A rotor, row by row in Fourier space

(a) A particle on a ring has H = (p − 1/4)² + V on 2π-periodic functions, with p = −i d/dθ and V = −cos θ + cos 2θ. Enclose its lowest energy E₀.
(b) As in (a), with V = −cos θ + 2 cos 2θ.

Bounds are rounded outwards (lower ones down, upper ones up). Gaps and percentages come from the rounded numbers as printed.

(a) On e^(inθ), H has the diagonal dₙ = (n − 1/4)², with −1/2 at distance 1 and 1/2 at distance 2. For weights wₙ > 0, 2|ab| ≤ ta² + b²/t with t = wₘ/wₙ on each link shows that H ≥ E if (dₙ − E)wₙ ≥ Σ|Hₙₘ|wₘ, summed over m ≠ n, in every row. Start from w = 1 and raise the weights to the least integers that work.

For E = −3/4 the weights are 2, 5, 12, 8, 3 at n = −2, …, 2:
  n = −2: (93/16)·2 = 93/8 ≥ (1/2)(1 + 5) + (1/2)(1 + 12) = 19/2
  n = −1: (37/16)·5 = 185/16 ≥ (1/2)(2 + 12) + (1/2)(1 + 8) = 23/2
  n = 0: (13/16)·12 = 39/4 ≥ (1/2)(5 + 8) + (1/2)(2 + 3) = 9
  n = 1: (21/16)·8 = 21/2 ≥ (1/2)(12 + 3) + (1/2)(5 + 1) = 21/2
  n = 2: (61/16)·3 = 183/16 ≥ (1/2)(8 + 1) + (1/2)(12 + 1) = 11
Further out w = 1, the left side is at least 133/16 and the right at most 13/2. So E₀ ≥ −3/4 = −0.75.

For E = −7/10 the weights are 4, 12, 29, 20, 7, 2 at n = −2, …, 3:
  n = −2: (461/80)·4 = 461/20 ≥ (1/2)(1 + 12) + (1/2)(1 + 29) = 43/2
  n = −1: (181/80)·12 = 543/20 ≥ (1/2)(4 + 29) + (1/2)(1 + 20) = 27
  n = 0: (61/80)·29 = 1769/80 ≥ (1/2)(12 + 20) + (1/2)(4 + 7) = 43/2
  n = 1: (101/80)·20 = 101/4 ≥ (1/2)(29 + 7) + (1/2)(12 + 2) = 25
  n = 2: (301/80)·7 = 2107/80 ≥ (1/2)(20 + 2) + (1/2)(29 + 1) = 26
  n = 3: (661/80)·2 = 661/40 ≥ (1/2)(7 + 1) + (1/2)(20 + 1) = 29/2
Further out w = 1, the left side is at least 901/80 and the right at most 9. So E₀ ≥ −7/10 = −0.7.

The amplitudes −2, 2, 19, 9, −2, −1 from n = −2 give E₀ ≤ [81/4 + 25/4 + 361/16 + 729/16 + 49/4 + 121/16 − (−4 + 38 + 171 − 18 + 2) + (−38 + 18 − 38 − 9)]/(4 + 4 + 361 + 81 + 4 + 1) = −453/1456 < −0.311.

So −0.700 ≤ E₀ ≤ −0.311, a gap of 48% of the zero-point energy (0.808). Numerically (uncertified) E₀ ≈ −0.3172. On the same scale the lower bounds −0.750 and −0.700 miss it by 54% and 47%, and the upper by 0.77%. Weights ignore the links' signs, and so can't pass about −0.670, the numerical level with every link made negative.

(b) On e^(inθ), H has the diagonal dₙ = (n − 1/4)², with −1/2 at distance 1 and 1 at distance 2.

For E = −3/2 the weights are 2, 3, 5, 4, 2 at n = −2, …, 2:
  n = −2: (105/16)·2 = 105/8 ≥ (1/2)(1 + 3) + (1 + 5) = 8
  n = −1: (49/16)·3 = 147/16 ≥ (1/2)(2 + 5) + (1 + 4) = 17/2
  n = 0: (25/16)·5 = 125/16 ≥ (1/2)(3 + 4) + (2 + 2) = 15/2
  n = 1: (33/16)·4 = 33/4 ≥ (1/2)(5 + 2) + (3 + 1) = 15/2
  n = 2: (73/16)·2 = 73/8 ≥ (1/2)(4 + 1) + (5 + 1) = 17/2
Further out w = 1, the left side is at least 145/16 and the right at most 13/2. So E₀ ≥ −3/2 = −1.5.

For E = −6/5 the weights are 2, 6, 15, 28, 22, 10, 4 at n = −3, …, 3:
  n = −3: (941/80)·2 = 941/40 ≥ (1/2)(1 + 6) + (1 + 15) = 39/2
  n = −2: (501/80)·6 = 1503/40 ≥ (1/2)(2 + 15) + (1 + 28) = 75/2
  n = −1: (221/80)·15 = 663/16 ≥ (1/2)(6 + 28) + (2 + 22) = 41
  n = 0: (101/80)·28 = 707/20 ≥ (1/2)(15 + 22) + (6 + 10) = 69/2
  n = 1: (141/80)·22 = 1551/40 ≥ (1/2)(28 + 10) + (15 + 4) = 38
  n = 2: (341/80)·10 = 341/8 ≥ (1/2)(22 + 4) + (28 + 1) = 42
  n = 3: (701/80)·4 = 701/20 ≥ (1/2)(10 + 1) + (22 + 1) = 57/2
Further out w = 1, the left side is at least 1221/80 and the right at most 27/2. So E₀ ≥ −6/5 = −1.2.

The amplitudes −2, 0, 12, 5, −3, −1 from n = −2 give E₀ ≤ [81/4 + 9 + 225/16 + 441/16 + 121/16 − (60 − 15 + 3) + 2(−24 − 36 − 5)]/(4 + 144 + 25 + 9 + 1) = −531/976 < −0.544.

So −1.200 ≤ E₀ ≤ −0.544, a gap of 43% of the zero-point energy (1.51). Numerically (uncertified) E₀ ≈ −0.5523. On the same scale the lower bounds −1.500 and −1.200 miss it by 63% and 43%, and the upper by 0.55%. Weights ignore the links' signs, and so can't pass about −1.144, the numerical level with every link made negative.